Periodic minorants for the fluxonium potential φ² + cos φ

A Josephson junction shunted by an inductor, at half a flux quantum, has H = 4n² + V in units of its charging energy, with V = φ² + cos φ. Here n = −i d/dφ, and φ runs over the whole line. Bound the two lowest levels, E₀ and E₁.

Bounds, including those on π² and E₁ − E₀, are rounded outwards (lower ones down, upper ones up). Gaps come from the printed numbers.

Replacing the cosine by −1 leaves an oscillator of frequency 4, so E₀ ≥ 1.00 and E₁ ≥ 5.00. To do better, take a whole number M, put z = cos(φ/M), and keep the first J of the positive terms in φ² = M²[2(1 − z) + (1/3)(1 − z)² + (4/45)(1 − z)³ + …], for |φ| ≤ πM. Neumann cuts at ±πM only lower the levels, so in each parity the lesser of the inner level and the least V outside is a lower bound. With M = 2, V > 38.2 outside, as π² > 9.8, and J = 1 gives V ≥ 2z² − 8z + 7 inside. The inner problem's lowest even and odd states ψ have the sign of a factor G, so μₜ = ∫zᵗGψ dφ are moments of a positive measure (Handy and Bessis). Write (H − E)Gh(z) = GR, with primes for d/dz. Then ∫GRψ dφ = 0 is their recursion.
For E₀, with G = 1 and μ₀ = 1:
  R = (z² − 1)h″ + zh′ + (2z² − 8z + 7 − E)h
  2μₜ₊₂ − 8μₜ₊₁ + [(t² + 7) − E]μₜ − t(t − 1)μₜ₋₂ = 0
  μ₂ = −3.5 + 0.5E + 4μ₁
  μ₃ = −14 + 2E + 12μ₁ + 0.5Eμ₁
  μ₄ = −35.75 + 3.5E + 0.25E² + 26μ₁ + 4Eμ₁
At E = 2.48,
  h = z⁴ + 60z³ + 143z² + 146z + 65.8
  h′ = 4z³ + 180z² + 286z + 146
  h″ = 12z² + 360z + 286
  R = 2z⁶ + 112z⁵ − 173.48z⁴ − 40.8z³ + 169.96z² − 80.48z + 11.416
R is positive for −1 < z < 1, with minimum 0.19 at z ≈ 0.937. As h > 0 too, the local energy E + R/h exceeds E, and E₀ > 2.48 (Barta).
For E₁, with G = sin(φ/4) and μ₀ = 1:
  R = (z² − 1)h″ + (2z + 1)h′ + (2z² − 8z + 7.25 − E)h
  2μₜ₊₂ − 8μₜ₊₁ + [0.25(4t² + 4t + 29) − E]μₜ + tμₜ₋₁ − t(t − 1)μₜ₋₂ = 0
  μ₂ = −3.625 + 0.5E + 4μ₁
  μ₃ = −15 + 2E + 11.375μ₁ + 0.5Eμ₁
  μ₄ = (−2239 + 184E + 16E² + 1152μ₁ + 256Eμ₁)/64
At E = 5.54,
  h = z⁴ + 10z³ + 27z² + 31z + 13.5
  h′ = 4z³ + 30z² + 54z + 31
  h″ = 12z² + 60z + 54
  R = 2z⁶ + 12z⁵ − 4.29z⁴ − 12.9z³ + 5.17z² + 1.01z + 0.085
R is positive for −1 < z < 1, with minimum 0.044 at z ≈ −0.0766. Also h > 0, so E₁ > 5.54.

The table has the best bounds found for other M and J too, each with an exactly checked h. Diagonalization guides the choice of M, E and the highest moment, and the times leave out the lower orders run first. The gap is from E₀'s lower bound to its best upper bound, which is given below, relative to E₁ − E₀ ≈ 3.39.

M | J | highest moment in either parity | E₀ ≥ | E₁ ≥ | gap | seconds
2 | 1 | 8 | 2.490 | 5.55 | 0.027 | 0.2
2 | 2 | 8 | 2.566 | 5.884 | 0.0041 | 0.2
3 | 1 | 12 | 2.541 | 5.79 | 0.012 | 0.2
3 | 3 | 16 | 2.57969 | 5.9626 | 1.1×10⁻⁴ | 0.3
4 | 4 | 20 | 2.5800440 | 5.965202 | 2.0×10⁻⁶ | 0.5
5 | 8 | 24 | 2.580050832 | 5.96525944 | 1.3×10⁻⁸ | 0.9

For M = 3 and J = 3 the potential is 3.2z³ + 5.4z² − 29.4z + 21.8. Moments up to z⁴, z⁸, z¹² and z¹⁶ give E₀ ≥ 1.2, 2.5710, 2.57965 and 2.57969.

From above, a Gaussian of variance v, and φ times it, have the energies
  1/v + v + exp(−0.5v)
  3/v + 3v + (1 − v) exp(−0.5v)

oscillator states of each parity | v | E₀ ≤ | E₁ ≤
1 | 1 | 2.607 | 6.001
4 | 1 | 2.58005169 | 5.9652614
12 | 1 | 2.580050875 | 5.96526011
45 | 0.4 | 2.580050876 | 5.96526011

So the best bounds put the transition energy E₁ − E₀ in [3.385208565, 3.385209278].